The ground-state spin of Fe₈ as a singly bridged double cubane

All 8 sites are Fe³⁺ (s = 5/2). H = Σ J Sᵢ·Sⱼ over 13 bonds (model values, cm⁻¹):
J = 60 on 1–4, 2–4, 3–4, 4–5, 5–6, 5–7, 5–8
J = 40 on 1–2, 1–3, 2–3, 6–7, 6–8, 7–8
Without diagonalizing, which total spin from 0 to 20 has the least energy E(S)? M is the total Sᶻ.

Bounds are rounded outwards (lower ones down, upper ones up). Differences and the percentage come from the printed bounds.

Lieb–Mattis fails on the loop 1–2–3–1, with its 3 antiferromagnetic bonds. A best collinear state turns 2, 3, 5, 6 down and frustrates 1–4, 2–3, 5–6, 7–8, for an energy −4125 + 2×1250 = −1625 and |M| = 0.

S(A) sums the spins on the sites A, and a ⊗ b → c gives the sizes of two spins and of their sum. In a coupled state Sᵢ acts as gᵢS(A) (projection theorem), with g = 1 at first. Joining A to B adds the energy K times the product S(A)·S(B), where K = Σ J gᵢgⱼ over the bonds between them:
  Align S(1,5) to 5: g = 1/2.
  Align S(4,6) to 5: g = 1/2.
  S₂ with S₃, 5/2 ⊗ 5/2 → 1: product (2 − 8.75 − 8.75)/2 = −7.75, K = 40, energy −310; g scales by 1/2 and 1/2.
  S₇ with S₈, 5/2 ⊗ 5/2 → 1: product (2 − 8.75 − 8.75)/2 = −7.75, K = 40, energy −310; g scales by 1/2 and 1/2.
  S(1,5) with S(7,8), 5 ⊗ 1 → 4: product (20 − 30 − 2)/2 = −6, K = 2×60×(1/2)×(1/2) = 30, energy −180; g scales by (30 − 6)/20 = 6/5 and −1/5.
  S(1,5,7,8) with S(4,6), 4 ⊗ 5 → 1: product (2 − 20 − 30)/2 = −24, K = 3×60×(1/2)×(3/5) + 2×40×(−1/10)×(1/2) = 50, energy −1200; g scales by (20 − 24)/2 = −2 and 3.
  S(1,4…8) with S(2,3), 1 ⊗ 1 → 0: product (0 − 2 − 2)/2 = −2, K = 2×40×(−6/5)×(1/2) + 2×60×(1/2)×(3/2) = 42, energy −84.
So min E ≤ −2×310 − 180 − 1200 − 84 = −2084, with S = 0. A matrix-product state certifies E(0) ≤ −2099.4. Any sector with a lower bound above that is out.

Split H − 160M into solvable pieces, whose minima add up to a lower bound. M′ is a piece's own M:
  20 S₄·S₅ is least at 5/2 ⊗ 5/2 → 0: 20×(−8.75) = −175
  20 S₄·S(1,2,3,5) is least at 5/2 ⊗ 10 → 15/2: 20×(−27.5) = −550; likewise S₅·S(4,6,7,8)
  20 S(1,2,3,4)² − 160M′ is least at spin 3: 20×12 − 160×3 = −240; likewise S(5,6,7,8)²
Bonds in several pieces get their full J: 40 + 20 = 60 on 1–4; 3×20 = 60 on 4–5 (and bonds equivalent by symmetry). The pieces' fields total 160 on every site. Subtract the squares' s(s+1) terms, 1400. The sum is −175 − 2×550 − 2×240 − 1400 = −3155, so at M = S, E(S) ≥ −3155 + 160S. That reaches −2099.4 at S ≈ 6.60, and excludes S ≥ 7.

A moment bound minimizes ⟨H⟩ requiring only ⟨O†O⟩ ≥ 0 for spin polynomials O of a given degree (at degree 3, scalars and vectors on connected sites), and that S² acts as S(S+1) in the moments used. Optimality adds two facts about a sector's lowest state: ⟨[H, Sᵢ·Sⱼ×Sₖ]⟩ = 0, and ⟨[O, [H, O]]⟩ ≥ 0 for O = Σ c Sᵢ·Sⱼ. Certified bounds on E(S) (costs are for S = 0), with a dash where one wasn't run:
S | multiplets | degree 1 (5 moments, <0.1 s) ≥ | degree 2 (37, <0.1 s) ≥ | + optimality (37, <0.1 s) ≥ | + degree 3 (111, 0.3 s) ≥ | trial ≤
0 | 2666 | −2362.6 | −2100.7 | −2100.7 | −2100.0 | −2099.4
1 | 7700 | −2344.1 | −2082.9 | −2082.8 | −2081.3 | −2081.0
2 | 11,900 | −2307.2 | −2047.5 | – | – | –
3 | 14,875 | −2251.8 | −1994.3 | – | – | –
4 | 16,429 | −2177.9 | −1923.2 | – | – | –
5 | 16,576 | −2085.6 | −1831.7 | – | – | –
6 | 15,520 | −1974.9 | – | – | – | –
The spins not listed are already excluded.

Degree 1 removes S = 5 and 6; degree 2 removes S = 1 to 4. E(0) is enclosed to 0.6 cm⁻¹ (0.029% of 2099.4). So the ground state has S = 0, as the collinear state suggests. The lowest level of another spin lies between −2081.3 + 2099.4 = 18.1 and −2081 + 2100 = 19 cm⁻¹ higher.

Uncertified, symmetrized ⟨Sᵢ·Sⱼ⟩ at S = 0 in the last relaxation (trial state in brackets), for one bond of each symmetry class: −1.89 (−1.75) on 1–2, −3.46 (−3.56) on 1–4, −6.64 (−6.62) on 4–5.